Density-matrix conditions for a seven-site cluster with 19 bonds in the attractive Hubbard model

The seven sites have one orbital each, and the 19 bonds are 1–2–…–7, 1–3, 1–4, 1–5, 1–6, 1–7, 2–4, 2–5, 2–6, 2–7, 3–5, 4–6, 4–7 and 5–7. The Hamiltonian is H = −t Σ hᵢⱼ + U Σ nᵢ↑nᵢ↓, where hᵢⱼ = Σσ (c†ᵢσ cⱼσ + h.c.) hops along a bond. Here t = −1 and U = −4, so energies are in units of |t|.

We bound E₀, the lowest energy of this finite lattice model with four electrons and any spin, by minimizing ⟨H⟩ under conditions that every two-electron density matrix obeys. The dual solutions are verified in interval arithmetic.

Bounds are rounded outwards (lower ones down, upper ones up). Gaps, gains and their percentages come from the printed numbers.

The one-electron levels are −1.888, −1 (four times), 0.385 and 5.503, so four free electrons leave an open shell, with two in the four orbitals at −1. The best determinant found gives E₀ ≤ −10.8106 and a Lanczos vector of spin 0 over 441 determinants gives E₀ ≤ −11.4491, a correlation energy of 0.6385.

Averaged over spin rotations and the 48 permutations of the sites that preserve H, the one- and two-electron density matrices have 82 distinct entries, which fix ⟨H⟩ and are tied by ⟨Σnᵢ⟩ = 4 and ⟨c†c(Σnᵢ − 4)⟩ = 0. Condition D asks for ⟨A†A⟩ ≥ 0 for every combination A of products cc, which gives blocks of 28 singlet and 21 triplet pairs. Alone, it lets all 6 electron pairs take the ground state of two electrons with the one-body terms divided by 3. That energy is at least −4.3554 for a singlet and −0.9628 for a triplet, so E₀ ≥ 6×(−4.3554) = −26.1324.

Q does the same for c†c†, and G for c†c less a constant, with 49 charge and 49 spin operators. T1 and T2 ask for ⟨A†A + AA†⟩ ≥ 0 with A made of ccc or of c†cc, in which three-electron terms cancel; T2 has 343 spin-½ and 147 spin-3/2 operators. Symmetry splits the blocks further.

conditions | largest block | seconds | E₀ ≥ | gap/correlation energy
DQ | 10 | 0.06 | −26.132 | 2300%
DG | 13 | 0.1 | −11.5031 | 8.5%
DQG | 13 | 0.1 | −11.5031 | 8.5%
DQG + T1 | 22 | 0.2 | −11.5031 | 8.5%
DQG + T2 terms within a bond | 27 | 0.2 | −11.4838 | 5.4%
DQG + T2 terms on any two sites | 33 | 0.2 | −11.4777 | 4.5%
DQG + T1 + T2 | 69 | 0.6 | −11.4565 | 1.2%

The optima found violate the missing conditions by these lowest eigenvalues, for A with a unit vector of coefficients over distinct products of spin orbitals.

optimum | Q (singlet, triplet) | G (charge, spin) | T1 (spin ½, 3/2) | T2 (spin ½, 3/2)
D | ≥ 0, ≥ 0 | −0.78, −0.79 | −0.17, −0.16 | −0.79, −0.79
DQ | imposed | −0.78, −0.79 | −0.17, −0.16 | −0.79, −0.79
DG | ≥ 0, ≥ 0 | imposed | ≥ 0, ≥ 0 | −0.054, −0.016
DQG | imposed | imposed | ≥ 0, ≥ 0 | −0.054, −0.016
DQG + T1 | imposed | imposed | imposed | −0.054, −0.016

A most violated T2 operator at the DQG optimum has 5%, 40% and 55% of its weight on one, two and three sites. Of the 0.0466 that T1 and T2 gain together, T1 alone brings 0% and T2 within bonds 41%. Taking one block out of DQG lowers its unrounded bound by 14.138 for G's spin block, 0.024 for D's singlets and 0.003 for G's charge block, and by under 0.001 for D's triplets, Q's singlets or Q's triplets. Some of the uncertified optimal moments compare with the symmetry-averaged trial state's as follows.

moment | DQ | DQG | all five | trial state
⟨n₁⟩ | 0.680 | 0.640 | 0.652 | 0.659
⟨n₃⟩ | 0.394 | 0.612 | 0.549 | 0.544
⟨n₆⟩ | 0.443 | 0.414 | 0.421 | 0.410
⟨n₁↑n₁↓⟩ | 0.973 | 0.280 | 0.286 | 0.289
⟨n₃↑n₃↓⟩ | 0.546 | 0.228 | 0.198 | 0.195
⟨n₆↑n₆↓⟩ | 0.626 | 0.165 | 0.167 | 0.162
⟨h₁₂⟩ | −0.167 | −0.108 | −0.124 | −0.130
⟨h₁₃⟩ | −0.206 | −0.460 | −0.431 | −0.429
⟨h₁₆⟩ | −0.180 | −0.296 | −0.287 | −0.285
⟨h₆₇⟩ | −0.095 | 0.053 | 0.012 | 0.021
⟨S₁·S₂⟩ | −0.010 | −0.006 | −0.006 | −0.007
⟨S₁·S₃⟩ | −0.015 | −0.021 | −0.020 | −0.020
⟨S₁·S₆⟩ | −0.012 | −0.011 | −0.011 | −0.011
⟨S₆·S₇⟩ | −0.007 | −0.001 | −0.004 | −0.004
natural occupation 1 | 0.795 | 1.351 | 1.275 | 1.265
natural occupation 2 | 0.763 | 0.694 | 0.714 | 0.724
natural occupation 3 | 0.763 | 0.694 | 0.714 | 0.724
natural occupation 4 | 0.763 | 0.694 | 0.714 | 0.724

As U varies, the first three rungs give these lower bounds.

U | best determinant | trial spin | E₀ ≤ | DQ | DG | DQG | last gap/correlation energy
−4 | −10.8106 | 0 | −11.4491 | −26.132 | −11.5031 | −11.5031 | 8.5%
1 | −5.462 | 0 | −5.526 | −5.617 | −5.547 | −5.547 | 33%
2 | −5.252 | 0 | −5.398 | −5.563 | −5.440 | −5.439 | 28%
4 | −5.019 | 0 | −5.271 | −5.517 | −5.340 | −5.337 | 26%
8 | −4.888 | 0 | −5.172 | −5.484 | −5.271 | −5.259 | 31%
16 | −4.888 | 0 | −5.109 | −5.465 | −5.231 | −5.208 | 45%